A particle in a floor plan of eight rectangles

· · A ·
B C D E
F G · ·
H · · ·

The columns are 2, 2, 2 and 4 wide, and the rows, from the top, 2, 2, 1 and 1 high. Bound the lowest eigenvalue λ of the continuum −∇² in the lettered region, with ψ = 0 on its walls. Then bound the probabilities of some well-occupied rectangles.

Bounds, including those on probabilities, are rounded outwards (lower ones down, upper ones up). Gaps and the probabilities' ranges come from the printed bounds.

Enlarging the region lowers λ, so the enclosing 10×6 box gives λ ≥ π²(1/100 + 1/36) ≥ 0.3728. Rounding it into a disc of the same area 30 also lowers it (Faber–Krahn), so λ ≥ 2.4048²π/30 ≥ 0.6056. Along a wall-to-wall chord of length ℓ, the kinetic energy is at least π²/ℓ² per unit probability. Summed over the axis-parallel chords through a point, 1/ℓ² is 1/100 + 1/16 = 29/400 in B and D; 1/100 + 1/9 = 109/900 in C; 1/16 + 1/16 = 1/8 in F; 1/16 + 1/9 = 25/144 in G; 1/100 + 1/4 = 13/50 in E; 1/16 + 1/4 = 5/16 in A and H. So λ ≥ 29π²/400 ≥ 0.7155.

The inscribed 4×3 rectangle BCFG gives λ ≤ 25π²/144 ≤ 1.714. A better trial state mixes the normalized ground states of three rectangles, each extended by zero: u₁ on BCFG (4×3, level 1.714), u₂ on BCDE (10×2, level 2.567) and u₃ on BFH (2×4, level 3.085). Where they overlap, (∫uᵢuⱼ, ∫∇uᵢ·∇uⱼ) is (0.369, 0.442) for u₁u₂; (0.534, 0.660) for u₁u₃; (0.104, 0.0749) for u₂u₃. These are rounded to the safe side, and ψ = 5u₁ + u₂ + u₃ has ∫ψ² ≥ 36.238 and ∫|∇ψ|² ≤ 59.6718, so λ ≤ 1.647.

Hersch's method gives each shared edge its own number p, and adds p∫ψ² over that edge to the energy on one side and −p∫ψ² on the other, which changes nothing in total. Each rectangle then separates into intervals with these Robin coefficients at their ends (∞ at walls), and λ is at least the lowest rectangle's level. The table gives each interval's two coefficients and its ground state, with rounded constants and coordinates measured within the rectangle, and adds up the exact levels, each rounded down.

rectangle | x ends: ground state | y ends: ground state | level ≥
A | (∞, ∞): sin(πx/2) | (−1.1, ∞): sinh(1.07(2−y)) | 2.467 − 1.145 = 1.322
B | (∞, −0.1): sin(0.716x) | (0.2, ∞): sin(0.895(2−y)) | 0.512 + 0.801 = 1.313
C | (0.1, 0.3): cos(0.424x − 0.23) | (0.7, ∞): sin(1.07(2−y)) | 0.179 + 1.153 = 1.332
D | (−0.3, 1): sin(0.184(2−x) + 0.18) | (∞, 1.1): sin(1.16y) | 0.033 + 1.354 = 1.387
E | (−1, ∞): sinh(0.999(4−x)) | (∞, ∞): sin(πy/2) | −0.999 + 2.467 = 1.468
F | (∞, 0.1): sin(0.844x) | (1.3, −0.2): sin(0.780y + 0.54) | 0.712 + 0.607 = 1.319
G | (−0.1, ∞): sin(0.716(2−x)) | (∞, −0.7): sin(0.921y) | 0.512 + 0.847 = 1.359
H | (∞, ∞): sin(πx/2) | (∞, −1.3): sinh(0.978y) | 2.467 − 0.956 = 1.511

Hence λ ≥ 1.313, set by B. Subdividing tightens this. Each row below uses the optimal p on its grid for the lower bound, and Rayleigh–Ritz with piecewise biquadratic functions for the upper one. Graded parts grow as 1:3:5:… from both ends.

parts per side | numbers p | functions | lower | upper | gap/upper | time
1 | 8 | 17 | 1.341 | 1.505 | 11% | 6 ms
2 equal | 48 | 97 | 1.402 | 1.482 | 5.4% | 10 ms
4 equal | 224 | 449 | 1.438 | 1.475 | 2.5% | 20 ms
8 equal | 960 | 1921 | 1.456 | 1.472 | 1.1% | 80 ms
8 graded | 960 | 1921 | 1.4628 | 1.4705 | 0.52% | 80 ms
16 graded | 3968 | 7937 | 1.4680 | 1.4703 | 0.16% | 0.3 s

The certificate's 1.313 closes 79% of the gap between the chords' 0.7155 and the upper bound 1.4703.

Add a potential ±v where the ground state has probability P. As a trial state it gives λ(±v) ≤ λ ± vP, so with λ ≤ 1.4703, Hersch's lower bounds on λ(+v) and λ(−v) confine P.

place | v | λ(+v) ≥ | λ(−v) ≥ | proved range of P | best trial state
C | 0.2 | 1.5449 | 1.3804 | 37.3% to 45.0% | 41.1%
B | 0.2 | 1.5212 | 1.4044 | 25.4% to 33.0% | 29.4%
F | 0.2 | 1.4901 | 1.4400 | 9.9% to 15.2% | 12.5%
G | 0.5 | 1.5087 | 1.4174 | 7.6% to 10.6% | 9.1%